A two-dimensional exciton on an ionized donor in a cavity of radius 1: a lower bound from the local energy, built term by term

Particles 1 and 2 move in the xy plane with masses 1 and 5 and charges −1 and 1, around a fixed particle 3 of charge 1. The distances of 1 and 2 from 3 are a and b, and from each other u. Throughout, ∇² stands for Σ∇ᵢ²/mᵢ and ∇f·∇g for Σ∇ᵢf·∇ᵢg/mᵢ, summed over the moving particles. A hard wall confines them to a ≤ 1 and b ≤ 1. E is the ground-state energy. In units with ħ = 1, in which the Coulomb energy of unit charges at unit distance is 1,
  H = −∇²/2 + V, with V = −1/a + 1/b − 1/u.
A large variational calculation gives E ≈ −1.0759 (computed). The task is to prove a lower bound without a basis set.

The configurations are |a − b| ≤ u ≤ a + b, with a ≤ 1 and b ≤ 1. The cosines of the triangle's angles at 1, 2 and 3 are c₁ = (a² + u² − b²)/(2au), c₂ = (b² + u² − a²)/(2bu) and c = (a² + b² − u²)/(2ab). The lowest state is unique and has no nodes, so it is a function of a, b and u. With Δ = ∇²,
  |∇a|² = 1, |∇b|² = 1/5, |∇u|² = 6/5, ∇a·∇b = 0, ∇a·∇u = c₁, ∇b·∇u = c₂/5, Δa = 1/a, Δb = 1/(5b), Δu = 6/(5u).

The local energy of φ = exp(−S) is
  W = Hφ/φ = V + ΔS/2 − |∇S|²/2.
For any state ψ of this form, integration by parts gives ⟨ψ|H − W|ψ⟩ = ∫|∇ψ − ψ∇φ/φ|²/2 ≥ 0, so E ≥ inf W (Barta's inequality). Here S must be finite inside the region. It may have cusps, but no kink across a surface, which would add a delta function to W. W is concave in the coefficients of S, so optimizing them is a convex problem with one constraint for each configuration, and only a few constraints are active. Adding a multiple of f to S changes W at the rate Δf/2 − ∇S·∇f. It can raise the best bound by at most its coefficient times the sum of these rates, weighted by the active constraints' Lagrange multipliers. Limits are for ε → 0⁺. Where W diverges, the constraint is that its leading coefficient is not negative, and the rates are those of that coefficient. The rates use the printed coefficients. Multipliers and optimized values are only computed. The multipliers add up to 1, apart from those where W diverges, and negligible ones are left out. “Proved” means that W ≥ the bound, with its denominators cleared, was verified rigorously for all configurations by Bernstein subdivision. Proved bounds are rounded down, and the gaps and their percentages come from the bounds and E as printed.

Start with S = αa + βb + γu + δ ln(1 − a²) + η ln(1 − b²), for which
  W = (α − 2)/(2a) + (β + 10)/(10b) + (3γ − 5)/(5u) − 3γ²/5 − 2δ/(1 − a²) − 2δa²/(1 − a²)² − 2η/(5(1 − b²)) − 2ηb²/(5(1 − b²)²) − (α − 2δa/(1 − a²))²/2 − (β − 2ηb/(1 − b²))²/10 − γc₁(α − 2δa/(1 − a²)) − γc₂(β − 2ηb/(1 − b²))/5.
With η = −1, δ = 0, γ = 1.67, β = −1.7 and α = 2, E ≥ −4.8 is proved, which leaves a gap of 3.7 to the computed E.
At the optimum, the active constraints are:
  (1) a = 0.72, b = 0.68, u = 1.4 (in line on opposite sides of 3): multiplier 0.643
  (2) a = 0.81, b = 0.49, u = 0.32 (in line on the same side of 3): multiplier 0.35
  (3) a = 0.96, b = 0.46, u = 0.5 (in line on the same side of 3): multiplier 0.007
  (4) a = ε, b = 0.2 + ε, u = 0.2 (particle 1 at 3, in line on the same side of 3): εW → α/2 − 1, multiplier 6
  (5) a = 0.2, b = 0.2, u = ε (particles 1 and 2 together): εW → 3γ/5 − 1, multiplier 5.3
  (6) a = 0.2 − ε, b = 1 − ε, u = 1 (particle 2 at the wall, 84° apart as seen from 3): ε²W → −η²/10 − η/10, multiplier 5.2
Constraint (1) lies on a = b + ℓ, u = 2b + ℓ for some ℓ, where
  W = (β + 10)/(10b) − 2δ/((1 + b + ℓ)(1 − b − ℓ)) − 2δ(b + ℓ)²/((1 + b + ℓ)²(1 − b − ℓ)²) − 2η/(5(1 − b²)) − 2ηb²/(5(1 − b²)²) + (3γ − 5)/(5(2b + ℓ)) + (α − 2)/(2(b + ℓ)) − (α + γ − 2δ(b + ℓ)/((1 + b + ℓ)(1 − b − ℓ)))²/2 − (β + γ − 2ηb/(1 − b²))²/10.

Each new term comes from a scan of simple ones, with constants sized from the variational wave function. Every candidate in turn is added, with all the coefficients roughly optimized, and one is picked by how much of the gap it closes, with a penalty for a long Δf. The other candidates shown are sampled afterwards, favouring those that gain, but leaving out any that beat it or nearly tie. Pairs of the candidates shown are tried too, though some may be skipped. A pair is kept only if it looks clearly better than those tried that include the term picked and have no tiny coefficient. The search also tries dropping a term that it added earlier, or changing any constant in it. These tries are reported only when they are adopted.

Round 1. About 190 candidates are tried for a term ζf, including these:
  f = u²/(3 + a + b)², Δf = 24/(5(3 + a + b)²) − 2u²/(a(3 + a + b)³) − 2u²/(5b(3 + a + b)³) − 8u(5c₁ + c₂)/(5(3 + a + b)³) + 36u²/(5(3 + a + b)⁴).
  f = (a − b)²/(0.3 + a + b)², Δf = 2(a − b)/(a(0.3 + a + b)²) − 2(a − b)/(5b(0.3 + a + b)²) + 12/(5(0.3 + a + b)²) − 2(a − b)²/(a(0.3 + a + b)³) − 2(a − b)²/(5b(0.3 + a + b)³) − 32(a − b)/(5(0.3 + a + b)³) + 36(a − b)²/(5(0.3 + a + b)⁴).
  f = ln(0.2 + a² + u²), Δf = 4(11 + 5a² + 25b²)/(1 + 5a² + 5u²)².
  f = ln(1 + a² + u²), Δf = 4(11 + a² + 5b²)/(5(1 + a² + u²)²).
  f = 1/(5 + a + b + u), Δf = −1/(a(5 + a + b + u)²) − 1/(5b(5 + a + b + u)²) − 6/(5u(5 + a + b + u)²) + 4(6 + 5c₁ + c₂)/(5(5 + a + b + u)³).
  f = bu, Δf = 6b/(5u) + u/(5b) + 2c₂/5.
With all the coefficients optimized again:
  f | rates at (1), (2), (3), (4), (5), (6) | weighted sum | best ζ | bound
  u²/(3 + a + b)² | −0.39, −0.017, −0.089, −0.0012, 0, 0 | −0.26 | −3.9 | −4.4
  (a − b)²/(0.3 + a + b)² | 0.32, −0.52, −0.85, −1.1, 0, 0 | −6.6 | no gain (meaning under about 1% of what is left to gain)
  ln(0.2 + a² + u²) | −6.1, −7.2, −7.2, 0, 0, 0 | −6.5 | −0.41 | −3.7
  ln(1 + a² + u²) | −4.4, −3.2, −4.0, 0, 0, 0 | −4.0 | −1.8 | −3.5
  1/(5 + a + b + u) | 0.13, 0.12, 0.12, −0.017, −0.021, 0 | −0.087 | no gain
  bu | −2.8, −1.1, −1.2, 0, 0.12, 0 | −1.6 | no gain
Keep ln(1 + a² + u²), so that S = αa + βb + γu + δ ln(1 − a²) + η ln(1 − b²) + ζ ln(1 + a² + u²).
With ζ = −1.7, η = −0.9, δ = −0.6, γ = 2, β = 1 and α = 2.3, E ≥ −3.6 is proved, which leaves a gap of 2.5.
At the optimum, the active constraints are:
  (1) a = 0.478, b = 0.371, u = 0.107 (in line on the same side of 3): multiplier 0.51
  (2) a = 0.084, b = 0.308, u = 0.392 (in line on opposite sides of 3): multiplier 0.46
  (3) a = 0.81, b = 0.92, u = 1.73 (in line on opposite sides of 3): multiplier 0.03

Round 2. About 190 candidates are tried for a term κf, including these:
  f = b²/(a + u), Δf = 4/(5(a + u)) − b²/(a(a + u)²) − 6b²/(5u(a + u)²) − 4bc₂/(5(a + u)²) + 2b²(11 + 10c₁)/(5(a + u)³).
  f = (u − a)²/(3 + a + u)², Δf = −2(u − a)/(a(3 + a + u)²) + 12(u − a)/(5u(3 + a + u)²) + 2(11 − 10c₁)/(5(3 + a + u)²) − 2(u − a)²/(a(3 + a + u)³) − 12(u − a)²/(5u(3 + a + u)³) − 8(u − a)/(5(3 + a + u)³) + 6(11 + 10c₁)(u − a)²/(5(3 + a + u)⁴).
  f = a²/(0.1 + a), Δf = 4/(0.1 + a) − 5a/(0.1 + a)² + 2a²/(0.1 + a)³.
  f = (a − b)/(0.5 + u), Δf = 1/(a(0.5 + u)) − 1/(5b(0.5 + u)) − 6(a − b)/(5u(0.5 + u)²) + 2(c₂ − 5c₁)/(5(0.5 + u)²) + 12(a − b)/(5(0.5 + u)³).
With all the coefficients optimized again:
  f | rates at (1), (2), (3) | weighted sum | best κ | bound
  b²/(a + u) | 4.1, 2.9, 0.088 | 3.4 | 0.35 | −2.57
  (u − a)²/(3 + a + u)² | −0.23, −0.24, −0.033 | −0.23 | −4.3 | −2.77
  a²/(0.1 + a) | −2.3, 3.7, −4.6 | 0.39 | 0.34 | −3.34
  (a − b)/(0.5 + u) | −7.7, 1.6, −1.3 | −3.2 | −0.31 | −2.63
Keep b²/(a + u), so that S = αa + βb + γu + δ ln(1 − a²) + η ln(1 − b²) + ζ ln(1 + a² + u²) + κb²/(a + u).
With κ = 0.35, ζ = −1.3, η = −0.9, δ = −0.3, γ = 2.02, β = −0.3 and α = 2.36, E ≥ −2.61 is proved, which leaves a gap of 1.5.

So far, S = 2.36a − 0.3b + 2.02u − 0.3 ln(1 − a²) − 0.9 ln(1 − b²) − 1.3 ln(1 + a² + u²) + 0.35b²/(a + u)
gives E ≥ −2.61. The gap is 41% of the first one.

The search went further. Those steps are left out, as each gained little or was not proved, but they did lead to a better bound. The best one proved is E ≥ −2.14, which leaves a gap of 1.1, and comes from
  S = 2.3a − 2.27b + 1.87u − 0.6 ln(1 − a²) − 0.6 ln(1 − b²) − 1.1 ln(1 + a² + u²) + 0.3b²/(a + u) − 0.22a²/(b + u) − 0.06u³ + 2b².